Band minimum with Rashba spin–orbit coupling, in a centred rectangular lattice with plane group cm

A spin-½ particle in the infinite plane has H = p² + 0.5 p₁σy − 0.5 p₂σx + V, where p₁ and p₂ are the components of −i∇ along ∇x and across it (on the side of ∇y), and

V = −4 C₁ − 4 C₂
C₁ = cos x cos y
C₂ = cos 2x sin 2y

The coordinates are the phases bᵢ·r of the conventional cell's reciprocal basis, so ∇² = ∂x² + 1.5∂y², with energies in units of ħ²b₁²/2m. Reciprocal vectors G = (h, j) have integer entries with h + j even, and |G|² = h² + 1.5j². Bound its least energy E₁ over all Bloch vectors.

Bounds are rounded outwards (lower ones down, upper ones up), and squared distances are rounded up. Percentages come from the printed numbers.

Term by term V ≥ −(4×1 + 4×1) = −8, and subdividing the cell proves V ≥ v = −7.05. First bound E₀, the least energy of p² + V, whose eigenfunction is positive and so fully symmetric.

function | t = p² | mean square
f₁ = 1 | 0 | 1
f₂ = cos x cos y | 2.5 | 1/4
f₃ = cos x sin y | 2.5 | 1/4
f₄ = cos 2x | 4 | 1/2
f₅ = cos 2y | 6 | 1/2
f₆ = cos 2x cos 2y | 10 | 1/4
f₇ = cos 2x sin 2y | 10 | 1/4
f₈ = cos 3x sin y | 10.5 | 1/4
f₉ = cos x sin 3y | 14.5 | 1/4
f₁₀ = cos 3x sin 3y | 22.5 | 1/4

C₁f₁ = f₂
C₂f₁ = f₇
Vf₁ = −4 f₂ − 4 f₇
C₁f₂ = (1/4) f₁ + (1/4) f₄ + (1/4) f₅ + (1/4) f₆
C₂f₂ = (1/4) f₃ + (1/4) f₈ + (1/4) f₉ + (1/4) f₁₀
Vf₂ = −f₁ − f₃ − f₄ − f₅ − f₆ − f₈ − f₉ − f₁₀

Orthogonal to f₁ and f₂, p² + V ≥ t + v ≥ 2.5 − 7.05 = −4.55. So E = −4.784 is a lower bound if the Schur complement of p² + V − E on f₁ and f₂ is nonnegative. Each other function lowers that by at most the product of its couplings over t + v − E, which leaves [[a, b], [b, c]], with
a = 4.784 − 4/7.734 ≥ 4.2668
c = 1.821 − 0.25/0.234 − 0.5/1.734 − 0.5/3.734 − 0.25/7.734 − 0.25/8.234 − 0.25/12.234 − 0.25/20.234 ≥ 0.2348
b = −1
As a > 0 and ac ≥ b², E₀ ≥ −4.784. From above, f₁ + u f₂ has energy (−2 u + 0.625 u²)/(1 + 0.25 u²), and u = 1.1 gives E₀ ≤ −1.108. More functions give −1.8254 ≤ E₀ ≤ −1.8253.

Without V the least energy is min [p² − 0.5 |p|] = −0.0625, so E₁ ≥ −7.113. Multiplying the minimizing spinor plane wave by that eigenfunction gives E₁ ≤ E₀ − 0.0625 ≤ −1.887. Completing squares, H = (p₁ + 0.25σy)² + (p₂ − 0.25σx)² − 0.125 + V. A gauge field, even a matrix one, can't bring the kinetic energy below that of the spinor's modulus, so this diamagnetic inequality gives E₁ ≥ E₀ − 0.125 ≥ −1.951. Or give a share s of p² to the spin terms and the rest to V, and add the two parts' least energies. These rows include the best of s = 0.1, 0.2, …, 0.9:

s | spin part ≥ | lattice part ≥ | E₁ ≥
0.2 | −0.313 | −2.170 | −2.483
0.4 | −0.157 | −2.637 | −2.794

V's symmetries, with the spin turned to match, and time reversal leave 1/4 of the zone, a quadrilateral with corners Γ = (0, 0), (1, 0), (1, 1/6) and (0, 5/6). Keep 214 spinor waves, and use H ≥ p² − 0.5 |p| − 7.05 on the rest, with |p| ≥ |G| − max |k|, in a Schur complement at energy 1.1, to get a lower matrix. Cut the domain into cells, and let μ be the lower matrix's least eigenvalue at k, which is at most the lowest band there. For any point c, μ − |k − c|² is concave in k, so its least value at the corners bounds the whole cell. With rounded entries, eight triangles give E₁ ≥ −2.052:

corners | μ there | c | squared distance to c | least difference
Γ, (1/2, 0), (1/2, 1/12) | −1.914, −1.919, −1.918 | (0.26, 0.04) | 0.070, 0.060, 0.061 | −1.984
Γ, (1/2, 1/12), (1/4, 1/4) | −1.914, −1.918, −1.925 | (0.25, 0.06) | 0.068, 0.064, 0.055 | −1.982
Γ, (1/2, 1/2), (0, 5/12) | −1.914, −1.869, −1.920 | (0.23, 0.23) | 0.133, 0.183, 0.106 | −2.052
(0, 5/12), (1/2, 1/2), (0, 5/6) | −1.920, −1.869, −1.850 | (0.17, 0.57) | 0.065, 0.117, 0.133 | −1.986
(1/4, 1/4), (1/2, 1/12), (1/2, 1/2) | −1.925, −1.918, −1.869 | (0.45, 0.25) | 0.040, 0.045, 0.097 | −1.966
(1/2, 0), (1, 0), (1/2, 1/12) | −1.919, −1.824, −1.918 | (0.65, 0.04) | 0.025, 0.125, 0.026 | −1.949
(1/2, 1/12), (1, 0), (1, 1/6) | −1.918, −1.824, −1.850 | (0.68, 0.11) | 0.034, 0.121, 0.108 | −1.958
(1/2, 1/12), (1, 1/6), (1/2, 1/2) | −1.918, −1.850, −1.869 | (0.65, 0.25) | 0.065, 0.133, 0.117 | −1.986

Ritz's value at about (0.270, 0), found by the bisection below, gives E₁ ≤ −1.934357. The slack is the distance to the best upper bound, as a share of E₀ − E₁ ≈ 0.109. Now bisect the worst cell repeatedly, each half keeping its parent's bound if that is better. Here the corner values and distances aren't rounded.

method | E₁ ≥ | slack | time
diamagnetic | −1.951 | 15% | –
sharing, s = 0.2 | −2.483 | 503% | –
two triangles | −2.296 | 332% | 0.1 s
eight triangles | −2.048 | 104% | 0.6 s
30 triangles | −1.946 | 11% | 2.4 s
120 triangles | −1.934398 | 0.038% | 9.5 s
500 triangles | −1.934359 | 0.0018% | 40 s

So −1.934359 ≤ E₁ ≤ −1.934357. At Γ the band is at least −1.914, so the minimum isn't there. The spin terms gain between 1.74 and 1.75 times what they do without V. At other couplings:

spin–orbit terms times | E₀ − E₁ | without V | a near-best k
0.5 | [0.027, 0.028] | 0.016 | (0.13, 0)
1 | [0.108, 0.110] | 0.063 | (0.27, 0)
1.5 | [0.246, 0.247] | 0.141 | (0.44, 0)